Delsarte–Yudin bounds for 109 axes on ℝP⁵ with the frame potential (1 − r²)^(9/2)

N = 109 undirected axes in ℝ⁶ act as classical particles. Two at an angle θ have the distance r = sin θ. The energy E sums (1 − r²)^(9/2) over all 5886 pairs, and E₀ is its minimum. Particles may coincide.

Bounds are rounded outwards (lower ones down, upper ones up). Gaps and the slack on the trial come from the printed bounds.

With t = cos²θ, a pair has f(t) = t^(9/2). The zonal polynomials of ℝP⁵ are P₁ = (6t − 1)/5, P₂ = (80t² − 48t + 3)/35, P₃ = (112t³ − 120t² + 30t − 1)/21, P₄ = (2304t⁴ − 3584t³ + 1680t² − 240t + 5)/165, P₅ = (5632t⁵ − 11520t⁴ + 8064t³ − 2240t² + 210t − 3)/143, … By the addition theorem, each structure factor S_k = 1 + (2/109) Σ_pairs P_k(t) is a sum of squares. For h = Σ c_k P_k,
E = 5940.5 c₀ − 54.5 h(1) + Σ_pairs (f − h) + 54.5 Σ_(k≥1) c_k S_k,
so E₀ ≥ 5940.5 c₀ − 54.5 h(1) if h ≤ f and c₁, c₂, … ≥ 0. Numerically f = 0.0145 + 0.174 P₁ + 0.375 P₂ + 0.316 P₃ + 0.111 P₄ + 0.0100 P₅ − 0.000745 P₆ + 0.000141 P₇ − (3.91×10⁻⁵) P₈ + … The negative P₆ term rules out h = f.

Linear programs find h, and interval arithmetic proves h ≤ f. The dual optimum (uncertified) gives a particle w partners at each contact point t, and its first negative S_k shows the least degree worth trying next.
degree | t (w) with w ≥ 0.01 | f(t) | lower bound | next S_k ≤ −0.002 (k ≤ 14) | seconds
1 | 0.159 (108) | 0.0003 | 1.4 | S₂ = −7.0 | 0.04
2 | 0 (57.3), 0.339 (50.7) | 0, 0.008 | 21.1 | S₃ = −2.3 | 0.03
3 | 0.053 (77.4), 0.428 (30.6) | 2×10⁻⁶, 0.022 | 36.54 | S₆ = −0.98 | 0.04
6 | 0 (19.9), 0.079 (59.6), 0.437 (28.5) | 0, 1×10⁻⁵, 0.024 | 37.45 | – | 0.04

The best of 137 descents has, numerically, 109 inequivalent sites, with t from 0 to 0.576. Its S_k start 0.00050, 0.0020, 0.012, 1.1, 1.9, 0.49, 0.84, 1.2. Its verified energy gives 37.45 ≤ E₀ ≤ 39.35. Relative to the upper bound, the gap is 96% at degree 1, 46% at 2, 7.1% at 3 and 4.8% at 6.

A short certificate is exactly
h = 0.01156 + 0.1338 P₁ + 0.258 P₂ + 0.1518 P₃ + 0.0191 P₆,
with h ≤ f proved on 11 subintervals. It has h(1) = 0.57426 against f(1) = 1, so E₀ ≥ 37.37. Its slack on the trial is 1.98. From unrounded values, the S_k supply 32.8% of that, including S₃ (5.2%) and S₆ (25.9%). The table shares out the rest, assigning the trial's pairs to the nearest local minimum of f − h.
t | P₁, P₂, P₃, P₆ | f | h | pairs | share of slack
0 | −0.2, 0.086, −0.048, 0.015 | 0 | −0.00002 | 1821 | 4.5%
0.08 | −0.104, −0.009, 0.033, −0.011 | 0.00001 | −4×10⁻⁷ | 2545 | 17.4%
0.437 | 0.324, −0.077, −0.069, −0.022 | 0.02411 | 0.02410 | 1520 | 45.3%

The same h gives E₀ ≥ 0.00578N² − 0.28713N for every N.
N | lower | upper
107 | 35.45 | 37.41
108 | 36.40 | 38.40
109 | 37.37 | 39.35
110 | 38.35 | 40.42
111 | 39.34 | 41.44